Moment hierarchy for a compass-type model on the J₁–J₂ simple cubic lattice, K = (−1, −0.8, −0.6)

Spins 1/2 with Pauli matrices σ = (X, Y, Z) sit on the infinite J₁–J₂ simple cubic lattice. Its 3D cell has one site (A), and A(1,0,0) is A shifted by (1,0,0) cells. Each cell's nine bonds form three symmetry classes:
class 1, K₁ = −1: x-bonds A–A(1,0,0), A–A(0,1,0), A–A(0,0,1) (first neighbours, making a connected net)
class 2, K₂ = −0.8: y-bonds A–A(1,1,0), A–A(1,0,1), A–A(0,1,1) (second neighbours, making separate nets)
class 3, K₃ = −0.6: z-bonds A–A(1,−1,0), A–A(1,0,−1), A–A(0,1,−1) (second neighbours, making sheets)
H = Σ K σᵞᵢσᵞⱼ counts each bond once. Here γ is the bond's own axis. Bound the ground-state energy per site, e.

Bounds and proved ranges are rounded outwards (lower ends down, upper ends up). Gaps and percentages come from the printed numbers.

Let k₁, k₂, k₃ be the means of ⟨σᵞσᵞ⟩ over each class. Then e = −3k₁ − 2.4 k₂ − 1.8 k₃. Squares give a first bound. Products are symmetrized, so that anticommuting strings cancel, and a string outside H is bounded by ±1.
Call A site 0 and A(1,0,0), A(−1,0,0), A(0,1,0), A(0,−1,0), A(0,0,1), A(0,0,−1), A(1,1,0), A(−1,−1,0), A(1,0,1), A(−1,0,−1), A(0,1,1), A(0,−1,−1), A(1,−1,0), A(−1,1,0), A(1,0,−1), A(−1,0,1), A(0,1,−1), A(0,−1,1) sites 1 to 18, with T₁ = X₀X₁+X₀X₂+X₀X₃+X₀X₄+X₀X₅+X₀X₆, T₂ = Y₀Y₇+Y₀Y₈+Y₀Y₉+Y₀Y₁₀+Y₀Y₁₁+Y₀Y₁₂ and T₃ = Z₀Z₁₃+Z₀Z₁₄+Z₀Z₁₅+Z₀Z₁₆+Z₀Z₁₇+Z₀Z₁₈. For V = −8.43 + T₁ + 0.8 T₂ + 0.65 T₃,
  0 ≤ V² = 71.0649 − 16.86 T₁ − 13.488 T₂ − 10.959 T₃ + T₁² + 1.6 T₁T₂ + 1.3 T₁T₃ + 0.64 T₂² + 1.04 T₂T₃ + 0.4225 T₃².
On average T₁ = 6k₁, T₂ = 6k₂, T₃ = 6k₃, T₁² ≤ 36, T₁T₂ = 0, T₁T₃ = 0, T₂² ≤ 36, T₂T₃ = 0 and T₃² ≤ 24 + 12k₃, so −101.16 k₁ − 80.928 k₂ − 60.684 k₃ ≥ −140.2449.
Multiplying by 0.02966 gives e ≥ −4.15967 + R, with the remainder R = 0.00041 k₁ + 0.00033 k₂ − 0.00012 k₃ (rounded away from zero). Since k₁ ≥ −1, k₂ ≥ −1 and k₃ ≤ 1, R ≥ −0.00086. So e ≥ −4.1606.

Any state bounds e from above. These repeat a unit along the given cell vectors, perhaps with commuting or disjoint gates on top, so that interval arithmetic can evaluate them on the infinite lattice.
optimized unit | repeated by | e ≤
one unentangled spin | (1,0,0) (0,1,0) (0,0,1) | −3 + 10⁻⁶
one spin with 9 commuting gates exp(−iθSᶻSᶻ), one a bond, in local axes | (1,0,0) (0,1,0) (0,0,1) | −3.1210
one 16-site cluster | (2,−1,−1) (1,2,1) (0,2,−2) | −3.0444
one 16-site cluster joined by four 4-site gates | (2,1,−1) (1,−2,1) (0,2,2) | −3.0640

The matrix ⟨P†Q⟩ over any list of operators is positive semidefinite in every state. A ground state averaged over symmetries keeps its energy, so entries can be equated under translations and 12 point operations, and many vanish or coincide by spin symmetries and time reversal. Optimizing over the remaining entries, or moments, is a semidefinite program, whose dual certificate is verified in interval arithmetic. The list is centred on A, with 1 included, and reach is the sum of an operator's sites' distances from the centre, in bonds. For example, with A, A(1,0,0), A(1,1,0), A(1,−1,0) as sites 0 to 3, the matrix's real part includes
P \ Q | X₀ | X₁ | iY₀Z₃ | iZ₀Y₂
X₀ | 1 | k₁ | −k₃ | k₂
X₁ | k₁ | 1 | 0 | 0
iY₀Z₃ | −k₃ | 0 | 1 | 0
iZ₀Y₂ | k₂ | 0 | 0 | 1

rung | operators added (how many) | moments | e ≥ | relative gap to −3.1210 | uncertified k₁, k₂, k₃ | seconds
1 | X, Y, Z to reach 1 (57); H's own bond strings to reach 1 (18) | 29 | −4.1074 | 32% | 0.72, 0.57, 0.32 | <0.1
2 | X, Y, Z to reach 2 (279); H's own bond strings to reach 2 (78) | 283 | −4.0879 | 31% | 0.72, 0.57, 0.31 | 0.5
3 | other Pauli strings on bonds to reach 1 (144) | 392 | −3.1531 | 1.0% | 0.93, 0.09, 0.08 | 0.7
4 | other Pauli strings on bonds to reach 3 (2112) | 6258 | −3.1452 | 0.78% | 0.94, 0.08, 0.07 | 120

Starting from rung 3's −3.1531, each group of operators is either dropped or extended by one shell, and the extensions' gains were used to choose rung 4:
operators | e ≥ if dropped | next reach (how many) | moments | e ≥ if extended
X, Y, Z | −3.2215 | not run | – | –
H's own bond strings | −3.1531 | 3 (264) | 1168 | −3.1531
other Pauli strings on bonds | −4.0879 | 2 (624) | 1607 | −3.1524
Dropping other Pauli strings on bonds costs most, 0.9348 or 2912% of that rung's gap. Of the extensions that were run, that of other Pauli strings on bonds gains most, 0.0007 or 2.2% of that rung's gap.

Rung 4 raises the −4.1606 worked out above to −3.1452, with a separate certificate that isn't printed. So −3.1452 ≤ e ≤ −3.1210, which is 0.1210 to 0.1452 below the unentangled state's −3. Minimizing and maximizing a mean under rung 3 and e ≤ −3.1210 bounds it too.
symmetry-averaged mean | rung 4, uncertified | best trial state | proved range
k₁ | 0.940 | 0.961 | 0.834 to 0.983
k₂ | 0.083 | 0.060 | 0.032 to 0.193
k₃ | 0.069 | 0.052 | 0.013 to 0.159

At other values of K₂, rung 3 and a state with commuting gates, its repeating unit and angles chosen afresh for each row, give these bounds, beside the rung's uncertified means:
K₂ | e ≥ | e ≤ | relative gap | k₁ | k₂ | k₃
−1.4 | −4.3393 | −4.3186 | 0.48% | 0.07 | 0.96 | 0.05
−1.2 | −3.7676 | −3.7381 | 0.79% | 0.09 | 0.94 | 0.06
−1 | −3.2489 | −3.1654 | 2.6% | 0.58 | 0.46 | 0.07
−0.6 | −3.1095 | −3.0896 | 0.64% | 0.96 | 0.06 | 0.08
−0.4 | −3.0816 | −3.0673 | 0.47% | 0.97 | 0.04 | 0.08
0 | −3.0606 | −3.0497 | 0.36% | 0.97 | 0.00 | 0.08